Frustrating spins 5/2 on an octahedron

All 6 sites have spin s = 5/2. H = Σ J Sᵢ·Sⱼ over 12 bonds:
J = 1 on 1–2, 1–3, 1–4, 2–5, 4–5, 5–6
J = x on 1–5, 2–3, 2–6, 3–4, 3–6, 4–6
As x rises from 0, bound the first point x* at which the ground state's total spin changes.

Bounds are rounded outwards (lower ones down, upper ones up), and the intercepts and slopes of the states' lines are rounded up. Percentages come from the printed bounds.

Write H = A + xB. For x ≤ 0, Lieb–Mattis applies to the sublattices {1,5} and {2,3,4,6}, of spins 2×5/2 = 5 and 4×5/2 = 10, so S = 5. Let E be the lowest energy with S = 5, and F that of the other 15 sectors. Certified diagonalization (0.8 s) gives, at x = 0:
S | multiplets | energy ≥ | slope ⟨B⟩ ≤
1 | 315 | −34.422 | 0.542
2 | 475 | −36.517 | 7.550
3 | 575 | −38.493 | 15.817
4 | 609 | −40.373 | 25.341
5 | 581 | −42.168 | 36.119
6 | 505 | −37.793 | 36.046
7 | 405 | −32.675 | 35.924
8 | 300 | −26.799 | 35.791
The 8 sectors left out have energy ≥ −32.165.

Split B into solvable pieces, with S(…) summing spins:
  0.5 S(2,4)·S(3,6) ≥ −0.5×5×(5 + 1) = −15
  0.25 S(2,3,6)² ≥ 0.25×(1/2)×(3/2) = 0.1875; likewise S(3,4,6)²
  S₁·S₅ ≥ −(5/2)×(5/2 + 1) = −8.75
Pairs in several pieces get their full J: 2×0.5 = 1 on 2–3, 3–6 (and pairs equivalent by symmetry). Subtract the squares' s(s+1) terms, 1.5×8.75 = 13.125. So B ≥ −15 + 2×0.1875 − 8.75 − 13.125 = −36.5. By Weyl, F ≥ −40.373 − 36.5x while E's state at x = 0 gives E ≤ −42.167 + 36.119x, so x* ≥ 1.794/72.619 ≥ 0.0247.

E and F are concave, so they lie above their chords and below their states' lines ⟨A⟩ + x⟨B⟩. The spin holds while one of E's lines is under F's chords, and has changed once one of F's lines is under E's chords. A coarse scan first finds the spin changed at x = 0.5, so start there.
x = 0.5: E ≥ −26.837 with line −32.538 + 11.405x, and F ≥ −36.125 (S = 0) with line −30.078 − 12.092x.
  −42.167 + 36.119x minus F's chord is −1.794 at 0 and 12.0175 at 0.5, so x* ≥ 0.5×1.794/13.8115 ≥ 0.064.
  −30.078 − 12.092x minus E's chord is 12.09 at 0 and −9.287 at 0.5, so x* ≤ 0.5×12.09/21.377 ≤ 0.29.
x = 0.2: E ≥ −35.072 with line −41.977 + 34.529x, and F ≥ −35.535 (S = 3) with line −38.213 + 13.396x.
  −41.977 + 34.529x minus F's chord is −1.604 at 0 and 0.4638 at 0.2, so x* ≥ 0.2×1.604/2.0678 ≥ 0.155.
  S = 4's line from x = 0, −40.372 + 25.341x, minus E's chord is 1.796 at 0 and −0.2318 at 0.2, so x* ≤ 0.2×1.796/2.0278 ≤ 0.178.
x = 0.17: E ≥ −36.1137 with line −42.0487 + 34.9122x, and F ≥ −36.1886 (S = 4) with line −40.2059 + 23.6314x.
  −42.0487 + 34.9122x minus F's chord is −1.6757 at 0 and 0.074974 at 0.17, so x* ≥ 0.17×1.6757/1.750674 ≥ 0.1627.
  −40.2059 + 23.6314x minus E's chord is 1.9621 at 0 and −0.074862 at 0.17, so x* ≤ 0.17×1.9621/2.036962 ≤ 0.1638.
x = 0.163: E ≥ −36.3584 with line −42.0618 + 34.9906x, and F ≥ −36.3544 (S = 4) with line −40.2235 + 23.7374x.
  [0, 0.163] is safe: at worst, at 0.163, −36.358 < −36.355.
  −42.0618 + 34.9906x minus F's chord is −0.0039322 at 0.163 and 0.075202 at 0.17, so x* ≥ 0.163 + 0.007×0.0039322/0.0791342 ≥ 0.1633.
  −40.2235 + 23.7374x minus E's chord is 0.0040962 at 0.163 and −0.074442 at 0.17, so x* ≤ 0.163 + 0.007×0.0040962/0.0785382 ≤ 0.1634.

So 0.1633 ≤ x* ≤ 0.1634. The width is 0.061% of the lower end, and Weyl's bound reached 15% of that end. To first order in x, S = 4 would cross at (−40.373 + 42.168)/(36.119 − 25.341) ≈ 0.167. Classical spins start to cant near 0.157. Further diagonalization finds a ground state with S = 4 at x = 0.164; S = 0 at x = 0.5, 1, 1.5, 2, 3, 5 and 10.